A lower bound from an effective Hamiltonian: 10 electrons in 6 orbitals of nitromethane

Nitromethane (CH₃NO₂, SMILES C[N+](=O)[O-], with its heavy atoms numbered from the left). Bond lengths in Å: N–O3, N–O4 1.20. We keep 10 electrons in 6 localized RHF/6-31G orbitals, and freeze the other 22. Filled in the mean field: 1 = s(O4), 2 = π(N–O3), 3 = π(N–O4), 4 = p(O3), 5 = p(O4). Empty: 6 = π*(O3–N–O4).
H = Σ h_pq E_pq + ½ Σ (pq|rs) (E_pq E_rs − δ_qr E_ps), where E_pq = a†_p↑ a_q↑ + a†_p↓ a_q↓. It is defined by these rounded integrals, in millihartree, with h_pq = h_qp and (pq|rs) = (qp|rs) = (rs|pq). Any others are small, and are set to zero.
h11 = −5285, h22 = −4073, h33 = −4714, h44 = −4018, h55 = −4911, h66 = −4077, h14 = 27, h15 = −41, h16 = −1, h23 = 11, h24 = 2, h26 = 65, h35 = 2, h36 = −419, h45 = 11, h46 = 1, h56 = 3
(11|11) = 859, (11|22) = 257, (11|33) = 620, (11|44) = 226, (11|55) = 736, (11|66) = 430, (22|22) = 604, (22|33) = 331, (22|44) = 603, (22|55) = 283, (22|66) = 485, (33|33) = 604, (33|44) = 283, (33|55) = 603, (33|66) = 485, (44|44) = 770, (44|55) = 254, (44|66) = 439, (55|55) = 770, (55|66) = 439, (66|66) = 546
(12|12) = 4, (13|13) = 90, (15|15) = 128, (16|16) = 42, (23|23) = 32, (24|24) = 28, (26|26) = 143, (35|35) = 28, (36|36) = 143, (46|46) = 11, (56|56) = 11
(11|14) = 12, (11|23) = −39, (11|26) = −85, (11|36) = 194, (11|45) = −7, (22|14) = −8, (22|15) = 8, (22|26) = 101, (22|36) = −96, (22|45) = −3, (33|14) = −2, (33|26) = −96, (33|36) = 101, (33|45) = −3, (44|14) = −9, (44|15) = 12, (44|23) = −24, (44|26) = 155, (44|36) = −81, (44|45) = −6, (55|15) = 3, (55|23) = −24, (55|26) = −81, (55|36) = 155, (55|45) = −6, (66|14) = −6, (66|15) = 2, (66|23) = 28, (66|26) = −43, (66|36) = −43, (66|45) = −2
(12|13) = −19, (12|16) = −14, (13|16) = 60, (13|34) = −2, (14|15) = −3, (14|36) = 5, (15|26) = 5, (15|45) = −2, (23|26) = −46, (23|36) = −46, (23|45) = 2, (24|34) = −4, (24|46) = 16, (25|35) = −4, (25|56) = −3, (26|36) = −7, (26|45) = −3, (34|46) = −3, (35|56) = 16, (36|45) = −3

The aim is a lower bound on the lowest singlet level from a small matrix. The search is for the few configurations that have to be treated exactly. The exact low levels and their states were computed first, by diagonalization. No proof relies on them, but they were used to pose the problem, and help to choose where to start, which bounds to try or keep and when to stop. A ket such as |222u2d⟩ is the normalized, spin-adapted configuration with those occupations n1, n2, …, where u and d are single electrons that raise and lower the running spin by ½ (Condon–Shortley phases, creators in orbital order). Numbers are shown rounded, so 0.00 need not be exactly zero, and bounds are rounded outwards. Any number whose inputs aren't all shown comes from unrounded values, and a list of the lowest or largest may stop within a tie.

Setting up
E₁ ≤ E₂ ≤ … are the levels of H on the 21 singlet configurations of 10 electrons.
Measure energies from ⟨222220|H|222220⟩ = −26231. The mean field of |222220⟩, F_pq = h_pq + Σ_r n_r [(pq|rr) − ½(pr|rq)], has F11 = −970, F22 = −585, F33 = −586, F44 = −544, F55 = −545, F66 = 129, F14 = 14, F23 = −136 and F45 = −24, with the rest at most 3 in size.
The lowest diagonal energies:
  |222220⟩ at 0
  ⟨222u2d|H|222u2d⟩ = F66 − F44 − (44|66) + 2(46|46) = 129 + 544 − 439 + 2·11 = 256 (p(O3) → π*)
  ⟨2222ud|H|2222ud⟩ = F66 − F55 − (55|66) + 2(56|56) = 129 + 545 − 439 + 2·11 = 257 (p(O4) → π*)
  |222ud2⟩ at 413, |2u222d⟩ at 515, |22u22d⟩ at 516

Round 1
Gershgorin's theorem, with positive weights w, comes from a square (w_g c_f ± w_f c_g)² in the amplitudes of each two coupled configurations. Outside a chosen model space, it puts H above the diagonal matrix G_f = H_ff − R_f/w_f, with R_f = Σ |H_fg| w_g over the others outside. If the model space has m configurations, then by min-max level m + 1 is at least the lowest row G_f.
Take |222220⟩ as the model space. Equal weights give:
  |222u2d⟩: 256 − (215 to |2u2d22⟩ + 40 to |22ud22⟩ + 26 to |2222ud⟩ + 26 to 8 others) = −51
  |2222ud⟩: 257 − (215 to |22u2d2⟩ + 40 to |2u22d2⟩ + 26 to |222u2d⟩ + 23 to 8 others) = −47
  |22u22d⟩: 516 − (205 to |220222⟩ + 98 to |2ud222⟩ + 94 to |2u222d⟩ + 184 to 8 others) = −65
The other 17 rows are at least −1. So E₂ ≥ −65. Ten targets for unequal weights were also tried in the fold below, but gain little or nothing.
Let i and j run over a model space, and on the span of the other configurations let H be at least a diagonal matrix with entries b_f > e. Completing the square in their amplitudes folds them into the effective Hamiltonian M_ij = H_ij − Σ_f H_if H_fj/(b_f − e) (Löwdin's partitioning). As H − e has no more negative eigenvalues than M − e, and M falls as e rises, level k is at least the lesser of e and M's k-th eigenvalue.
Fold into |222220⟩, with b_f = G_f and e = −81. This e is a round value near the best one, which was found numerically. The largest terms:
  |2222ud⟩: coupling 4.2; H_ff = 257, b_f − e = 34
  |220222⟩: coupling 143; H_ff = 926, b_f − e = 478
  |202222⟩: coupling 143; H_ff = 924, b_f − e = 565
  |022222⟩: coupling 42; H_ff = 1967, b_f − e = 1666
Then:
  M11 = 0 − 143²/478 − 143²/565 − 42²/1666 − … = −81.4
So E₁ ≥ −81.4.
A configuration with the coupling v to M's eigenvector costs the bound v²/(b_f − e), against a second-order estimate of v²/(H_ff − e). Moving it into the model space should save about the difference, but moving in a low configuration may instead raise every b_f.
Candidates:
  |2222ud⟩: H_ff = 257, v = 4.24, cost 0.53, estimate 0.053
  |222u2d⟩: H_ff = 256, v = 1.4, cost 0.068, estimate 0.006
  |220222⟩: H_ff = 926, v = 143, cost 43, estimate 20
  |202222⟩: H_ff = 924, v = 143, cost 36, estimate 20
Moving in each pair, with a new scan of the targets for each, but keeping equal weights where they do nearly as well:
  |2222ud⟩ and |222u2d⟩, with equal weights: E₁ ≥ −80.87
  |2222ud⟩ and |220222⟩, with equal weights: E₁ ≥ −62.29
  |2222ud⟩ and |202222⟩, with t = 0.8 H_ff − 250: E₁ ≥ −63.69
  |222u2d⟩ and |220222⟩, with equal weights: E₁ ≥ −62.63
  |222u2d⟩ and |202222⟩, with t = 0.8 H_ff − 240: E₁ ≥ −63.30
  |220222⟩ and |202222⟩, with t = 130: E₁ ≥ −47.65

Round 2
Take |222220⟩, |220222⟩ and |202222⟩ as the model space. To reach a target t, start at w = 1 and keep raising each weight to the first whole number above R_f/(H_ff − t).
Take the target t = 130. Two rows fall short, needing 307/126 = 2.4 for |222u2d⟩ and 304/127 = 2.4 for |2222ud⟩. The weights settle at 3 for |222u2d⟩ and |2222ud⟩; 1 elsewhere. For example:
  |2222ud⟩: 257 − (215 to |22u2d2⟩ + 26·3 to |222u2d⟩ + 63 to 9 others)/3 = 138
Fold into |222220⟩, |220222⟩ and |202222⟩, with b_f = G_f and e = −47.65. The largest terms:
  |222202⟩: couplings 11, 28, 0; H_ff = 930, b_f − e = 763
  |22u22d⟩: couplings −1.4, −205, 65; H_ff = 516, b_f − e = 249
  |2u222d⟩: couplings −1.4, 65, −205; H_ff = 515, b_f − e = 313
  |2ud222⟩: couplings 9.9, −103, −103; H_ff = 684, b_f − e = 493
  |022222⟩: couplings 42, 90, 4; H_ff = 1967, b_f − e = 1727
Then:
  M11 = 0 − 42²/1727 − 9.9²/493 − 11²/763 − … = −1.64
  M22 = 926 − 205²/249 − 103²/493 − 65²/313 − … = 716.18
  M33 = 924 − 205²/313 − 103²/493 − 65²/249 − … = 750.11
  M23 = 32 + 205·65/249 + 65·205/313 − 103·103/493 + … = 106.41
  M12 = 143 − 42·90/1727 + 9.9·103/493 − 1.4·205/249 + … = 141.61
M's lower triangle:
  |222220⟩: −1.64
  |220222⟩: 141.61, 716.184
  |202222⟩: 144.07, 106.406, 750.11
Its eigenvalues are −47.64, 625.65 and 886.65. So E₁ ≥ −47.65.
The eigenvector for E₁ is (0.98, −0.16, −0.15). Candidates:
  |2222ud⟩: H_ff = 257, v = 4.14, cost 0.092, estimate 0.056
  |222u2d⟩: H_ff = 256, v = 1.4, cost 0.010, estimate 0.006
  |22u22d⟩: H_ff = 516, v = 21.2, cost 1.8, estimate 0.80
  |2u222d⟩: H_ff = 515, v = 20, cost 1.3, estimate 0.71
  |2ud222⟩: H_ff = 684, v = 42, cost 3.6, estimate 2.4
Moving in each pair, with a new scan of the targets for each, but keeping equal weights where they do nearly as well:
  |2222ud⟩ and |222u2d⟩, with t = 0.8 H_ff − 110: E₁ ≥ −47.15
  |2222ud⟩ and |22u22d⟩, with equal weights: E₁ ≥ −46.21
  |2222ud⟩ and |2u222d⟩, with equal weights: E₁ ≥ −46.20
  |2222ud⟩ and |2ud222⟩, with equal weights: E₁ ≥ −47.24
  |222u2d⟩ and |22u22d⟩, with t = 140: E₁ ≥ −46.17
  |222u2d⟩ and |2u222d⟩, with t = 140: E₁ ≥ −46.17
  |222u2d⟩ and |2ud222⟩, with t = 140: E₁ ≥ −47.23
  |22u22d⟩ and |2u222d⟩, with t = 130: E₁ ≥ −45.98
  |22u22d⟩ and |2ud222⟩, with t = 130: E₁ ≥ −45.82
  |2u222d⟩ and |2ud222⟩, with t = 130: E₁ ≥ −45.86

Round 3
Take |222220⟩, |220222⟩, |202222⟩, |22u22d⟩ and |2ud222⟩ as the model space.
Take the target t = 130. Two rows fall short, needing 307/126 = 2.4 for |222u2d⟩ and 302/127 = 2.4 for |2222ud⟩. The weights settle at 3 for |222u2d⟩ and |2222ud⟩; 1 elsewhere. For example:
  |2222ud⟩: 257 − (215 to |22u2d2⟩ + 26·3 to |222u2d⟩ + 61 to 8 others)/3 = 139
Fold into |222220⟩, |220222⟩, |202222⟩, |22u22d⟩ and |2ud222⟩, with b_f = G_f and e = −45.82. The largest terms:
  |2222ud⟩: couplings 4.2, 0, 0, −2, 0; H_ff = 257, b_f − e = 185
  |222202⟩: couplings 11, 28, 0, −23, 5.7; H_ff = 930, b_f − e = 790
  |222022⟩: couplings 11, 0, 28, 4.2, 5.7; H_ff = 928, b_f − e = 897
  |22u2d2⟩: couplings 0, 2.8, 0, −3, 0; H_ff = 872, b_f − e = 183
  |2u222d⟩: couplings −1.4, 65, −205, 94, −98; H_ff = 515, b_f − e = 503
  |022222⟩: couplings 42, 90, 4, −85, 27; H_ff = 1967, b_f − e = 1837
Then:
  M11 = 0 − 42²/1837 − 11²/790 − 11²/897 − … = −1.37
  M22 = 926 − 65²/503 − 90²/1837 − 28²/790 − … = 912.13
  M33 = 924 − 205²/503 − 28²/897 − 2.8²/176 − … = 839.50
  M44 = 516 − 94²/503 − 85²/1837 − 23²/790 − … = 493.78
  M35 = −103.24 − 205.06·98/503.2 − 28·5.7/897 − 4·27/1837 = −143.41
M's lower triangle:
  |222220⟩: −1.37
  |220222⟩: 140.73, 912.13
  |202222⟩: 141.99, 58.32, 839.50
  |22u22d⟩: 1.10, −212.21, 103.42, 493.78
  |2ud222⟩: 8.86, −92.08, −143.41, −78.32, 664.42
Its eigenvalues are −45.82, 358.85, 596.81, 942.58 and 1056.03. So E₁ ≥ −45.82.

A trial state for E₁
Let ψ be the normalized lowest state in a trial space of selected configurations, with the mean μ (an upper bound), the residual r = (H − μ)ψ and the variance σ² = |r|². Select |222220⟩, |220222⟩, |202222⟩, |22u22d⟩ and |2ud222⟩. Then μ = −44.29 and σ² = 1310. Here ψ = 0.97|222220⟩ − 0.16|220222⟩ − 0.14|202222⟩ − 0.06|2ud222⟩ − 0.05|22u22d⟩.
The largest |r| are 29 on |022222⟩, 19 on |2u222d⟩ and 7.1 on |222202⟩. Add all above 10, which takes the trial space from five to seven configurations. Then μ = −45.4 and σ² = 94.9.

Result
So E₁ lies in [−45.82, −45.4], a window of 0.42. Diagonalization gives E₁ = −45.595 and E₂ = 158 (computed).

A second case: 6 electrons in 6 orbitals of nitromethane with its N–O4 bond stretched to 2.10 Å

Nitromethane (CH₃NO₂, SMILES C[N+](=O)[O-], with its heavy atoms numbered from the left), with its N–O4 bond stretched from 1.21 to 2.10 Å. Bond lengths in Å: C–N 1.47; N–O3 1.21. We keep 6 electrons in 6 delocalized RHF/cc-pVDZ orbitals, named by their main parts, and freeze the other 26. Filled in the mean field: 1 = σ(C–N) + sp(N), 2 = π(N–O3), 3 = σ(C–N) − sp(N). Empty: 4 = p(O4), 5 = π*(N–O3), 6 = σ*(C–N).
Now H has these integrals:
h11 = −3644, h22 = −2880, h33 = −3129, h44 = −1556, h55 = −2784, h66 = −2324, h12 = −8, h13 = 28, h14 = −167, h15 = −3, h16 = 436, h23 = 78, h24 = −104, h25 = −417, h26 = −77, h34 = 370, h35 = −121, h36 = 255, h46 = 25, h56 = −4
(11|11) = 743, (11|22) = 435, (11|33) = 570, (11|44) = 287, (11|55) = 518, (11|66) = 629, (22|22) = 567, (22|33) = 452, (22|44) = 242, (22|55) = 563, (22|66) = 395, (33|33) = 614, (33|44) = 347, (33|55) = 512, (33|66) = 495, (44|44) = 739, (44|55) = 261, (44|66) = 245, (55|55) = 609, (55|66) = 453, (66|66) = 635
(12|12) = 34, (13|13) = 96, (14|14) = 15, (15|15) = 56, (16|16) = 122, (23|23) = 36, (24|24) = 7, (25|25) = 172, (26|26) = 14, (34|34) = 57, (35|35) = 40, (36|36) = 67, (45|45) = 5, (46|46) = 10, (56|56) = 20
(11|12) = −10, (11|13) = 35, (11|14) = 39, (11|16) = −110, (11|23) = −41, (11|24) = 26, (11|25) = 141, (11|26) = 7, (11|34) = −94, (11|35) = 40, (11|36) = −20, (11|46) = −27, (22|12) = 8, (22|13) = −10, (22|14) = 26, (22|15) = 8, (22|16) = −73, (22|23) = 26, (22|24) = 20, (22|25) = −37, (22|26) = 18, (22|34) = −63, (22|35) = −21, (22|36) = −61, (22|45) = 4, (22|46) = 6, (33|12) = 10, (33|13) = −54, (33|14) = 43, (33|15) = −7, (33|16) = −81, (33|23) = −40, (33|24) = 22, (33|25) = 106, (33|26) = 21, (33|34) = −88, (33|35) = 42, (33|36) = −74, (33|45) = −4, (33|46) = 5, (44|12) = 15, (44|13) = −52, (44|14) = −11, (44|16) = −29, (44|23) = −32, (44|24) = −27, (44|25) = 43, (44|26) = 6, (44|34) = 97, (44|35) = 12, (44|36) = −19, (44|46) = 40, (55|12) = 7, (55|13) = −23, (55|14) = 39, (55|16) = −104, (55|23) = 15, (55|24) = 22, (55|25) = 20, (55|26) = 20, (55|34) = −80, (55|35) = 6, (55|36) = −68, (66|12) = −21, (66|13) = 72, (66|14) = 15, (66|16) = −34, (66|23) = −31, (66|24) = 23, (66|25) = 101, (66|34) = −81, (66|35) = 29, (66|36) = 7, (66|46) = −30
(12|13) = −19, (12|14) = 7, (12|15) = 37, (12|16) = −6, (12|23) = −11, (12|24) = 5, (12|25) = 9, (12|26) = −8, (12|35) = −12, (12|36) = −11, (12|45) = 8, (12|46) = 3, (12|56) = −18, (13|14) = −24, (13|15) = 10, (13|16) = 22, (13|23) = 10, (13|25) = −14, (13|26) = −11, (13|34) = 6, (13|35) = −9, (13|36) = 27, (13|46) = −12, (13|56) = −6, (14|16) = −24, (14|23) = −5, (14|24) = 5, (14|25) = 17, (14|26) = 4, (14|34) = −19, (14|35) = 5, (14|36) = −13, (15|23) = −11, (15|24) = 7, (15|25) = 7, (15|26) = −15, (15|35) = −22, (15|36) = −5, (15|45) = 13, (15|56) = −27, (16|24) = −5, (16|25) = −45, (16|26) = −18, (16|34) = 19, (16|35) = −14, (16|36) = 62, (16|46) = −8, (23|24) = −6, (23|25) = −51, (23|26) = −3, (23|34) = 6, (23|35) = 3, (23|36) = 4, (23|45) = −6, (24|25) = 10, (24|34) = −15, (24|35) = −4, (24|36) = −5, (24|45) = 3, (24|46) = −3, (25|26) = 7, (25|34) = −27, (25|35) = 41, (25|36) = −19, (25|45) = 3, (25|46) = −4, (26|34) = −5, (26|36) = −17, (26|46) = 5, (26|56) = 12, (34|35) = −10, (34|36) = 16, (34|46) = 9, (35|36) = −6, (35|45) = −11, (36|46) = −18, (45|56) = −4

The aim is a lower bound on the lowest singlet level from a small matrix. The search is for the few configurations that have to be treated exactly. Again the exact levels and states were used to pose the problem, and help to choose where to start, which bounds to try or keep and when to stop.

Setting up
E₁ ≤ E₂ ≤ … are the levels of H on the 175 singlet configurations of 6 electrons.
Measure energies from ⟨222000|H|222000⟩ = 2h11 + 2h22 + 2h33 + (11|11) + (22|22) + (33|33) + 4(11|22) + 4(11|33) + 4(22|33) − 2(12|12) − 2(13|13) − 2(23|23) = −2·3644 − 2·2880 − 2·3129 + 743 + 567 + 614 + 4·435 + 4·570 + 4·452 − 2·34 − 2·96 − 2·36 = −11886. The mean field of |222000⟩ has F11 = −1021, F22 = −609, F33 = −603, F44 = 117, F55 = 134 and F66 = 511, with the rest at most 5 in size.
The lowest diagonal energies:
  |222000⟩ at 0
  ⟨22u0d0|H|22u0d0⟩ = F55 − F33 − (33|55) + 2(35|35) = 134 + 603 − 512 + 2·40 = 305
  ⟨22ud00|H|22ud00⟩ = F44 − F33 − (33|44) + 2(34|34) = 117 + 603 − 347 + 2·57 = 487
  |2u2d00⟩ at 498, |2u20d0⟩ at 524, |2ud020⟩ at 639

Round 1
Take |222000⟩ as the model space.
Take the target t = 0.2 H_ff − 440, the best for the fold below of ten that were tried, each raised by bisection as far as limited weights allow. 51 rows fall short, the worst needing 2097/830 = 2.5 for |22ud00⟩, 1716/838 = 2.0 for |2u2d00⟩ and 2240/1148 = 2.0 for |2uudd0⟩. The weights settle at 40 for |22ud00⟩; 30 for |2uudd0⟩; 28 for |2udud0⟩; 26 for |2u20d0⟩; 24 for |2u2d00⟩; 22 for |22u0d0⟩ and |u2ud0d⟩; 2 to 20 for 167 more. For example:
  |22ud00⟩: 487 − (259·19 to |220200⟩ + 172·19 to |20ud20⟩ + 24896 to 65 others)/40 = −340
Fold into |222000⟩, with b_f = 0.2 H_ff − 440 and e = −429. This e is a round value near the best one, which was found numerically. The largest terms:
  |2ud020⟩: coupling −58; H_ff = 639, b_f − e = 117
  |202020⟩: coupling 172; H_ff = 754, b_f − e = 140
  |u2d002⟩: coupling −88; H_ff = 1888, b_f − e = 367
  |022002⟩: coupling 122; H_ff = 2170, b_f − e = 423
Then:
  M11 = 0 − 172²/140 − 122²/423 − 58²/117 − … = −430.5
So E₁ ≥ −430.5.
Candidates:
  |22ud00⟩: H_ff = 487, v = −2.8, cost 0.093, estimate 0.009
  |22u0d0⟩: H_ff = 305, v = 0, cost 0, estimate 0
  |2ud020⟩: H_ff = 639, v = −58, cost 29, estimate 3.1
  |202020⟩: H_ff = 754, v = 172, cost 212, estimate 25
  |022002⟩: H_ff = 2170, v = 122, cost 35, estimate 5.7
Moving in each pair, with a new scan of the targets for each:
  |22ud00⟩ and |22u0d0⟩, with t = 0.2 H_ff − 350: E₁ ≥ −382
  |22ud00⟩ and |2ud020⟩, with t = 0.2 H_ff − 350: E₁ ≥ −374
  |22ud00⟩ and |202020⟩, with t = 0.2 H_ff − 350: E₁ ≥ −338
  |22ud00⟩ and |022002⟩, with t = 0.2 H_ff − 360: E₁ ≥ −379
  |22u0d0⟩ and |2ud020⟩, with t = −410: E₁ ≥ −411
  |22u0d0⟩ and |202020⟩, with t = 0.2 H_ff − 420: E₁ ≥ −353
  |22u0d0⟩ and |022002⟩, with t = −410: E₁ ≥ −407
  |2ud020⟩ and |202020⟩, with t = 0.2 H_ff − 430: E₁ ≥ −384
  |2ud020⟩ and |022002⟩, with t = 0.2 H_ff − 440: E₁ ≥ −412
  |202020⟩ and |022002⟩, with t = 0.2 H_ff − 430: E₁ ≥ −376

Round 2
Take |222000⟩, |22ud00⟩ and |202020⟩ as the model space.
Take the target t = 0.2 H_ff − 350. 55 rows fall short, the worst needing 1201/594 = 2.0 for |22u0d0⟩, 1711/748 = 2.3 for |2u2d00⟩ and 2116/1058 = 2.0 for |2uudd0⟩. The weights settle at 36 for |2udud0⟩ and |2uudd0⟩; 33 for |2u2d00⟩; 31 for |2u20d0⟩; 29 for |22u0d0⟩; 26 for |u22d00⟩; 3 to 25 for 166 more. For example:
  |2uudd0⟩: 885 − (158·36 to |2udud0⟩ + 203·20 to |2u02d0⟩ + 27655 to 86 others)/36 = −154
Fold into |222000⟩, |22ud00⟩ and |202020⟩, with b_f = 0.2 H_ff − 350 and e = −338. The largest terms:
  |22u0d0⟩: couplings 0, −16, 72; H_ff = 305, b_f − e = 49
  |220200⟩: couplings 57, 259, 0; H_ff = 1519, b_f − e = 292
  |2u20d0⟩: couplings 0, −48, 81; H_ff = 524, b_f − e = 93
  |2uudd0⟩: couplings −40, −77, −47; H_ff = 885, b_f − e = 165
  |20ud20⟩: couplings 0, 172, −44; H_ff = 1165, b_f − e = 221
Then:
  M11 = 0 − 122²/422 − 58²/116 − 88²/366 − … = −219.7
  M22 = 487 − 259²/292 − 172²/221 − 77²/165 − … = −176.3
  M33 = 754 − 72²/49 − 81²/93 − 122²/559 − … = 394.3
  M12 = −2.8 − 57·259/292 − 40·77/165 − 55·96/307 + … = −118.2
  M13 = 172 − 58·51/116 − 52·78/298 − 40·47/165 + … = 86.8
M's lower triangle:
  |222000⟩: −219.7
  |22ud00⟩: −118.16, −176.3
  |202020⟩: 86.8, 75.4, 394.3
Its eigenvalues are −336.2, −77.9 and 412.4. So E₁ ≥ −338.
The eigenvector for E₁ is (0.76, 0.63, −0.16). Candidates:
  |22u0d0⟩: H_ff = 305, v = −21.3, cost 9.3, estimate 0.71
  |220200⟩: H_ff = 1519, v = 207, cost 147, estimate 23
  |2u20d0⟩: H_ff = 524, v = −43, cost 20, estimate 2.1
  |20ud20⟩: H_ff = 1165, v = 115.7, cost 61, estimate 8.9
  |u2ud0d⟩: H_ff = 1594.5, v = 102.5, cost 34, estimate 5.4
Moving in each pair, with a new scan of the targets for each:
  |22u0d0⟩ and |220200⟩, with t = 0.2 H_ff − 320: E₁ ≥ −287
  |22u0d0⟩ and |2u20d0⟩, with t = 0.2 H_ff − 320: E₁ ≥ −313
  |22u0d0⟩ and |20ud20⟩, with t = 0.2 H_ff − 320: E₁ ≥ −305
  |22u0d0⟩ and |u2ud0d⟩, with t = 0.2 H_ff − 300: E₁ ≥ −297
  |220200⟩ and |2u20d0⟩, with t = 0.2 H_ff − 320: E₁ ≥ −280
  |220200⟩ and |20ud20⟩, with t = 0.2 H_ff − 330: E₁ ≥ −286
  |220200⟩ and |u2ud0d⟩, with t = 0.2 H_ff − 310: E₁ ≥ −271
  |2u20d0⟩ and |20ud20⟩, with t = 0.2 H_ff − 320: E₁ ≥ −302
  |2u20d0⟩ and |u2ud0d⟩, with t = 0.2 H_ff − 290: E₁ ≥ −285
  |20ud20⟩ and |u2ud0d⟩, with t = 0.2 H_ff − 310: E₁ ≥ −290

Round 3
Take |222000⟩, |22ud00⟩, |202020⟩, |220200⟩ and |u2ud0d⟩ as the model space.
Take the target t = 0.2 H_ff − 310. 52 rows fall short, the worst needing 1201/554 = 2.2 for |22u0d0⟩, 1689/708 = 2.4 for |2u2d00⟩ and 1526/729 = 2.1 for |2u20d0⟩. The weights settle at 35 for |2u2d00⟩ and |2udud0⟩; 34 for |2uudd0⟩; 33 for |2u20d0⟩; 32 for |22u0d0⟩; 25 for |220ud0⟩ and |u22d00⟩; 3 to 22 for 163 more. For example:
  |2u2d00⟩: 498 − (164·15 to |2ud200⟩ + 59.4·35 to |2udud0⟩ + 19632 to 64 others)/35 = −193
Fold into |222000⟩, |22ud00⟩, |202020⟩, |220200⟩ and |u2ud0d⟩, with b_f = 0.2 H_ff − 310 and e = −271. The largest terms:
  |22u0d0⟩: couplings 0, −16, 72, 0, 0; H_ff = 305, b_f − e = 22
  |220u0d⟩: couplings 23, 64, 0, 66, 99; H_ff = 1143, b_f − e = 190
  |2u20d0⟩: couplings 0, −48, 81, 0, 0; H_ff = 524, b_f − e = 66
  |2uudd0⟩: couplings −40, −77, −47, −47, −49.5; H_ff = 885, b_f − e = 138
  |20ud20⟩: couplings 0, 172, −44, 0, 0; H_ff = 1165, b_f − e = 194
  |u2020d⟩: couplings 0, 51, 0, 184, 240; H_ff = 2708, b_f − e = 503
Then:
  M11 = 0 − 58²/89 − 122²/395 − 88²/339 − … = −228.0
  M22 = 487 − 172²/194 − 77²/138 − 48²/66 − … = 14.8
  M33 = 754 − 72²/22 − 81²/66 − 51²/89 − … = 211.6
  M44 = 1519 − 178²/354 − 172²/385 − 184²/503 − … = 1139.5
  M25 = 95.5 − 122·156/501 − 64·99/190 − 77·49.5/138 + … = −124.8
M's lower triangle:
  |222000⟩: −228.04
  |22ud00⟩: −59.57, 14.75
  |202020⟩: 69.3, 121.13, 211.6
  |220200⟩: 24.8, 152.7, −45.0, 1139.53
  |u2ud0d⟩: −56.7, −124.8, −64.3, −149.5, 1024.2
Its eigenvalues are −270.8, −29.7, 255.8, 932.3 and 1274.5. So E₁ ≥ −271.

A trial state for E₁
Select |222000⟩, |22ud00⟩, |202020⟩, |220200⟩ and |u2ud0d⟩. Then μ = −41.55 and σ² = 47100. Here ψ = 0.98|222000⟩ − 0.21|202020⟩ − 0.04|220200⟩ − 0.03|u2ud0d⟩ + 0.03|22ud00⟩.

Result
So E₁ lies in [−271, −41.5], a window of 229.5. Diagonalization gives E₁ = −72.9 and E₂ = 220 (computed).